Quantum energy of scalar vibrations on a two-dimensional net with coordination 5 and 8 at T = 1/8

The infinite net has sites A, B and C in each cell (r₁,r₂). The bonds are A–B, A–B(−1,0), A–C, A–C(0,−1), A–C(−1,−1), B–C, B–C(1,0), B–C(0,−1), C–C(0,1) and their translates, where a bare letter means cell 0. Each site has one displacement u, with mass 1. Bonds have energy ½κ(u − u′)², with κ = 1 on every bond. With ħ and Boltzmann's constant 1, bound W, the excess of the quantum over the classical mean energy per mode.

Bounds are rounded outwards (lower ones down, upper ones up), and the gaps between them come from the printed numbers.

W is the mean of g = T(y coth y − 1), y = 4√x, over the eigenvalues x = ω² of D, the matrix of force constants. As a sum of 2Tx/(x + ν²) over Matsubara frequencies ν, g(x) has derivatives of alternating sign. The absolute entries of D map the site weights (1, 1, 2) to (13, 13, 26), at most 13 times as much, so x ≤ 13.

Summing the squares in a row of Dᵏ gives the diagonal of D²ᵏ.
At A and B, D²: 5² + 5×1² = 30; D⁴: 30² + 12² + 11² + 10² + 2×8² + 4×2² + 11×1² = 1420; D⁶: 199² + 127² + 107² + 87² + 2×52² + 33² + 30² + 2×28² + 17² + 3×16² + 14² + 3×13² + 12² + 2×11² + 3×4² + 3×3² + 6×2² + 12×1² = 85970.
At C, D²: 8² + 8×1² = 72; D⁴: 72² + 2×14² + 2×12² + 2×11² + 2×10² + 6×2² + 10×1² = 6340; D⁶: 670² + 2×169² + 2×127² + 2×107² + 2×87² + 4×34² + 2×33² + 2×20² + 2×17² + 4×16² + 2×13² + 2×5² + 4×4² + 4×3² + 4×2² + 10×1² = 586034.

For k = 0, 1, …, the moments mₖ = ⟨xᵏ⟩ begin 1, 6, 44, 356, 3060, 82208/3, 252658, 2379824. The means of (13 − x)xᵏ begin 7, 34, 216, 1568, 37132/3, 310730/3.

A Gauss, Radau or Lobatto rule replaces the spectrum by a few weighted nodes with the same moments up to order K, fixing none, one or both ends of x's range as nodes. The others are the roots of a polynomial that is orthogonal under the weight which vanishes at those ends. The rule integrates a Hermite interpolant of g, whose remainder has one sign, so rules with a node at 0 give lower bounds and the others upper bounds.
K = 1: Lobatto gives (7/13) g(0) + (6/13) g(13), so W ≥ 0.774.
   Gauss gives g(6), so W ≤ 1.100.
K = 2: Radau gives (2/11) g(0) + (9/11) g(22/3), so W ≥ 1.005.
   Radau gives (49/57) g(34/7) + (8/57) g(13) ≈ 0.8398 + 0.2355, so W ≤ 1.076.
K = 3: Lobatto gives (89/702) g(0) + 0.8051 g(108/17) + (100/1469) g(13) ≈ 0 + 0.914 + 0.114, so W ≥ 1.028.
   Gauss, from the roots of 2x² − 23x + 50, gives 0.4560 g((23 − √129)/4) + 0.5440 g((23 + √129)/4) ≈ 0.3320 + 0.7292, so W ≤ 1.062.
K = 4: Radau, from the roots of 25x² − 337x + 988, gives (33/494) g(0) + 0.5262 g(4.309) + 0.4070 g(9.171) ≈ 0 + 0.480 + 0.565, so W ≥ 1.045.
   Radau, from the roots of 89x² − 908x + 1664, gives 0.3598 g(2.395) + 0.6133 g(7.808) + (132/4901) g(13) ≈ 0.2334 + 0.7802 + 0.0452, so W ≤ 1.059.
K = 5: Lobatto, from the roots of 2496x² − 30803x + 80580, gives 0.053357 g(0) + 0.45193 g(3.764) + 0.48210 g(8.5769) + 0.012617 g(13) ≈ 0 + 0.38190 + 0.64568 + 0.02117, so W ≥ 1.0487.
   Gauss, from the roots of 99x³ − 1669x² + 7759x − 8362, gives 0.20449 g(1.5429) + 0.50091 g(5.6831) + 0.2946 g(9.633) ≈ 0.10145 + 0.53445 + 0.42035, so W ≤ 1.0563.
K = 6: Radau, from the roots of 25086x³ − 472641x² + 2636397x − 4084072, gives 0.0321439 g(0) + 0.271192 g(2.57634) + 0.454479 g(6.41705) + 0.242185 g(9.84744) ≈ 0 + 0.18375 + 0.51883 + 0.34972, so W ≥ 1.0523.
   Radau, from the roots of 167682x³ − 2649855x² + 11335798x − 10853404, gives 0.1730 g(1.344) + 0.4700 g(5.207) + 0.3524 g(9.252) + 0.004599 g(13) ≈ 0.0787 + 0.4775 + 0.4919 + 0.0077, so W ≤ 1.0558.

Gaps are relative to the last row's midpoint, W ≈ 1.05, and some odd K are skipped.
K | W ≥ | W ≤ | gap/W
6 | 1.0523 | 1.0558 | 0.33%
7 | 1.0528 | 1.0550 | 0.21%
8 | 1.0536 | 1.0549 | 0.12%
10 | 1.05409 | 1.05452 | 0.041%
12 | 1.05423 | 1.05440 | 0.016%
14 | 1.054289 | 1.054349 | 0.0057%
16 | 1.054309 | 1.054332 | 0.0022%
18 | 1.0543162 | 1.0543249 | 0.00083%
20 | 1.0543190 | 1.0543223 | 0.00031%
These rules and 20 exact moments took 0.2 s. The Wigner–Kirkwood series begins 4 − 1408/45 + 364544/945 − 557056/105 ≈ −4947, with growing terms. Over a range of T, K = 8 gives:
T | W ≥ | W ≤
1/2 | 0.716397 | 0.716399
1/4 | 0.93236 | 0.93249
1/8 | 1.0536 | 1.0549
1/16 | 1.1148 | 1.1173
1/32 | 1.1454 | 1.1485

Taking diagonal elements on A alone, with moments 1, 5, 30, 199, 1420, 10763, …, bounds its kinetic energy per coordinate: 0.5407485 ≤ ⟨p²/2m⟩ ≤ 0.5407502, where classically it is 1/16.